Onsager's bound for 32 line charges in a round harmonic trap

32 classical line charges (or point vortices) move in a plane, each of charge q = 1. A pair at distance r has the energy −qq′ ln r, and the trap gives each particle ρ²/2, where ρ is its distance from the centre. A charge 10 of the same sign is fixed at the centre. Enclose the lowest energy E₀.

Bounds are rounded outwards (lower ones down, upper ones up). Gaps come from the printed bounds.

Onsager's idea is to smear each charge over a disc of radius a. By Newton's theorem that can only lower the repulsions, and it adds the self-energy q²(1/8 − ½ ln a). The result is a charged fluid, whose energy is convex in its density, so it can't lie below the fluid's equilibrium.

The fluid. A layer that encloses the charge y balances at ρ² = y, and adds (y/2)(1 − ln y) per unit charge, whose integral is y²(3/8 − ¼ ln y). Here y runs from 10 to 42, so ρ runs from 3.1623 to 6.4807 and the energy is −966.748.

Smearing also raises a particle's trap energy by (1/4)qa². The two costs are least at a² = q, when the disc has the fluid's density, and then total q²(3/8 − ½ ln a). So a = 1, and with the unrounded a each particle costs 0.375. Subtracting 12.000 gives E₀ ≥ −978.748.

The best of 300 numerical descents gives −978.748 ≤ E₀ ≤ −978.583. Its particles lie at these ρ:
fluid | crystal | 2a | median distance to the nearest particle
3.16–6.48 | 13 at 3.99–4.01, 19 at 5.63–5.69 | 2.00 | 1.74

Overlapping discs account for 10.2% of the gap (uncertified, from unrounded values): 52 pairs within 2.00, the closest at 1.69. The rest is the smeared crystal's energy above the fluid's. Relative to Σq² = 32, the gap is 0.52%. Other shapes, each at its best size, do no better:
smearing | lower bound | gap
hollow rings | −980.30 | 5.4%
Gaussian clouds | −979.366 | 2.4%